Closed-walk bounds for the Γ-matrix Kitaev model on the triangular kagome lattice, K = (1, 1)

Spins 3/2, each with five anticommuting Hermitian matrices Γ that square to 1, sit on the infinite triangular kagome lattice (a kagome lattice with a small triangle set into each triangle). Its 2D cell has nine sites (A1 to A3, B1 to B6), and B5(0,−1) is B5 shifted by (0,−1) cells. Each cell's 18 bonds form two symmetry classes:
class 1, K₁ = 1: A1–B1, A1–B3, A1–B5(0,−1), A1–B6(0,−1), A2–B1, A2–B2, A2–B4, A2–B5, A3–B2, A3–B3, A3–B4(−1,0), A3–B6(−1,0) (making a connected net)
class 2, K₂ = 1: B1–B2, B1–B3, B2–B3, B4–B5, B4–B6, B5–B6 (making triangles)
A site uses a different Γ for each of its bonds in H = Σ K ΓᵢΓⱼ. Bound the ground-state energy per site, e, without assuming a flux sector.

Bounds are rounded outwards (lower ones down, upper ones up), and any percentage after “over” down. Gaps come from the printed bounds.

Kitaev's mapping turns H into free Majorana fermions with conserved bond signs uᵢⱼ = −uⱼᵢ = ±1. For the best signs, e = −⟨|ε|⟩/2, averaged over the eigenvalues ε of Mᵢⱼ = iKuᵢⱼ. Row sums show |ε| ≤ 4. The moments μₙ = ⟨εⁿ⟩ count closed walks, and odd loops cancel against their reverses. Let w₁, w₂ be the mean product of iu around these loops, from −1 (π flux) to 1:
w₁: A1–B1–B2–B3, six squares a cell
w₂: A1–B1–A2–B2–A3–B3, two hexagons a cell
With ΣK² = 4 at A1 and 4 at B1,
  μ₂ = 4
  μ₄ = 28 + (16/3)w₁
  μ₆ = 680/3 + 88w₁ + (8/3)w₂
  μ₈ = 5908/3 + (3392/3)w₁ + (160/3)w₂ + 32v
where −1 ≤ v ≤ 1 averages the nine further loops a cell that 8 steps can trace.

Cauchy–Schwarz gives e ≥ −√μ₂/2 ≥ −1.0000. An even polynomial that touches t = |ε| from above at 1 and 5/2 uses more:
  1475 + 2211t² − 272t⁴ + 16t⁶ − 3430t = (t − 1)²(2t − 5)²(59 + 28t + 4t²) ≥ 0.
Averaging gives 3430⟨|ε|⟩ ≤ 18989/3 − (128/3)w₁ + (128/3)w₂, which is at most 6415, at w₁ = −1 and w₂ = 1. So e ≥ −1283/1372 > −0.9352.

For a trial sector, take u = 1 along each bond as listed, but −1 on A2–B1, A3–B2, B4–B6, B1(0,1)–B3(0,1) and B4(0,1)–B6(0,1), repeated by (1,0) and (1,−2). Then w₁ = −1 and w₂ = 1, and this sector has μ₄ = 68/3 and μ₆ = 424/3. Hölder's inequality gives e ≤ −√(μ₂³/μ₄)/2 ≤ −0.8401, and polynomials under |ε| of degree 8, 12 and 60 give −0.8884, −0.9004 and −0.9130. An uncertified band sum is −0.9137.

Any even polynomial above |ε| on [0, 4] bounds e from below once every loop is given its worst flux. A linear program picks one of each degree, and Sturm's theorem checks it. An entry keeps the bound of an earlier polynomial, of the same or a lower degree, where that is higher. The last two columns describe the uncertified optimum, and like the gap they use the loop relations.
degree | loop types | e ≥ | with loop relations | relative gap to −0.9130 | touches at t | w₁, w₂
2 | 0 | −1.0000 | −1.0000 | 9.5% | 2.0 | –
4 | 1 | −0.9754 | −0.9754 | 6.8% | 1.9, 4.0 | −1
6 | 2 | −0.9346 | −0.9346 | 2.4% | 1.1, 2.5 | −1, 1
8 | 4 | −0.9346 | −0.9318 | 2.1% | 1.0, 2.5, 4.0 | −1, 1
10 | 6 | −0.9276 | −0.9232 | 1.1% | 0.8, 2.1, 2.7 | −0.98, 1.00
12 | 13 | −0.9276 | −0.9221 | 1.0% | 0.7, 1.9, 2.6, 4.0 | −1, 1
14 | 41 | −0.9276 | −0.9197 | 0.73% | 0.6, 1.7, 2.5, 2.8 | −0.99, 0.99
The 595 loop relations at degree 14 are among the linear inequalities that follow when two loops' signs fix that of a third.

The best lower bound is the table's entry for degree 14 with loop relations, from a separate polynomial that isn't printed. So −0.9197 ≤ e ≤ −0.9130. At degree 14 with the loop relations, w₁ ≥ −0.75 would force e ≥ −0.9126, so over 87% of those squares have π flux; and w₂ ≤ 0.48 would force e ≥ −0.9128, so over 74% of those hexagons have zero flux.